Ground state of 25 particles with the Yukawa repulsion exp(−r)/r on a hemisphere

25 identical classical particles lie on the part z ≥ 0 of the sphere ρ² + z² = 1 (ρ is the distance from the z axis). Each of the 300 pairs adds v = exp(−r)/r, with r the straight-line distance. Enclose the lowest energy E₀ over all configurations.

Bounds, including the cost of any other n, are rounded outwards (lower ones down, upper ones up). Gaps come from the printed bounds, and shares of the gap are rounded so that they add up.

The tangent in r² at r = 1.44 gives v ≥ 0.36526 − 0.096803r² (rounded outwards). All points lie in a ball of squared radius 1, so Σ_pairs r² ≤ 625, and E₀ ≥ 49.0. A regular 25-gon at ρ = 1 has the distances 0.251, 0.497, 0.736, 0.964, 1.176, 1.369, 1.541, 1.689, 1.81, 1.902, 1.965, 1.996. Unrounded, they give v = 3.105, 1.223, 0.6505, 0.3960, 0.2625, 0.1858, 0.1390, 0.1094, 0.09047, 0.07847, 0.07137, 0.06807, so E₀ ≤ 159.5.

The best of 600 numerical descents (point group Cs), with its particles grouped by place on the meridian, and with distances and energies from the unrounded positions:
particles | ρ | z | azimuths φ (°) | nearest r | Σv within
3 | 0.36 | 0.933 | 90 210 329 | 0.61 to 0.63 | 2.578
8 | 0.78 to 0.83 | 0.56 to 0.62 | 23 66 113 157 202 248 292 338 | 0.58 to 0.6 | 10.835
14 | 1 | 0 | 0 25 51 77 103 129 154 180 206 231 257 283 308 334 | 0.44 to 0.45 | 34.813
Pairs between rows add 11.990 (1 with 2), 7.810 (1 with 3), 32.698 (2 with 3). The total, verified and rounded up, gives E₀ ≤ 100.724.

Let K(x, x′) = Σ_m K_m(s, s′) cos m(φ − φ′), s being the place on the meridian. If each K_m is a positive semidefinite form in a few functions of s, then Σ_ij K, with i = j included, is a sum of squares. Subtracting it and sharing the one-body terms among the pairs gives E₀ ≥ 300 min [v − 2K(x, x′) + W(x) + W(x′)] with W = −K(x, x)/24. With functions adapted to the trial configuration above, a semidefinite program picks K at sampled positions, and the minimum is then bounded rigorously on small cells that cover all positions. Its dual, the relaxed optimum, is a pair distribution that no configuration need have. The table gives its (uncertified) particle count and mean z in zones cut midway between the rows above. Gaps are relative to 25a|v′(a)| = 51.9, with a = 0.446 the median nearest distance.
functions for m = 0, 1, … | relaxed optimum | lower bound | gap | seconds
4 2 2 1 | 3.83 at 0.87, 2.09 at 0.71, 19.08 at ≈0 | 80.7 | 39% | 5.9
5 3 3 2 2 1 1 | 1.58 at 0.95, 7.26 at 0.68, 16.16 at ≈0 | 94.05 | 13% | 7.4
7 5 4 4 3 3 2 2 1 1 | 3.2 at 0.92, 7.44 at 0.59, 14.36 at ≈0 | 99.40 | 2.6% | 6.9
9 7 7 6 6 5 5 4 3 3 2 2 1 1 | 3.33 at 0.92, 8.04 at 0.57, 13.63 at ≈0 | 100.635 | 0.17% | 11
12 10 9 9 8 8 7 7 6 6 5 4 4 4 3 2 2 1 1 | 3.34 at 0.92, 8.02 at 0.57, 13.64 at ≈0 | 100.654 | 0.13% | 24

A harmonic costs nothing on a thin ring where its own sum vanishes. On the trial's largest row, the unrounded angles give Σ_ij cos m(φ − φ′) = 3×10⁻⁵, 6×10⁻⁶, 0.004, 5×10⁻⁶, 0.003, 0.003, 1×10⁻⁵, 0.01, 0.01, 5×10⁻⁵, 0.05, 0.0002, 0.004, 195.75 for m = 1 to 14. Of the best kernel's gap of 0.070 (with shares from unrounded values), 38% is the trial's Σ_ij K, led by m = 0 (15%), m = 8 (11%) and m = 6 (8%). Passing from sampled positions to whole cells loses 39%, and the rest is pairs above the minimum.

The number n of particles with z > cos(13π/32) ≈ 0.29 is 11 in the trial and 11.36 in the best kernel's relaxed optimum. Once n is fixed, pairs with two, one or no particles there can have separate minima. For n = 11 a new kernel gives 55 × 0.317019 + 154 × 0.339303 + 91 × 0.34077 ≥ 100.698. One more kernel is made for n = 0 to 10 together and one for n = 12 to 25 together (93 s in all), and each n takes the best bound from any kernel, the earlier ones included:
n | E, at least
0 to 8 | 102.529
9 | 101.903
10 | 101.230
11 | 100.698
12 | 100.760
13 | 101.069
14 to 25 | 101.380
Every ground state thus has n = 11, and any other n costs at least 0.036 more. In all, 100.698 ≤ E₀ ≤ 100.724, a gap of 0.050% against the tangent's 100%.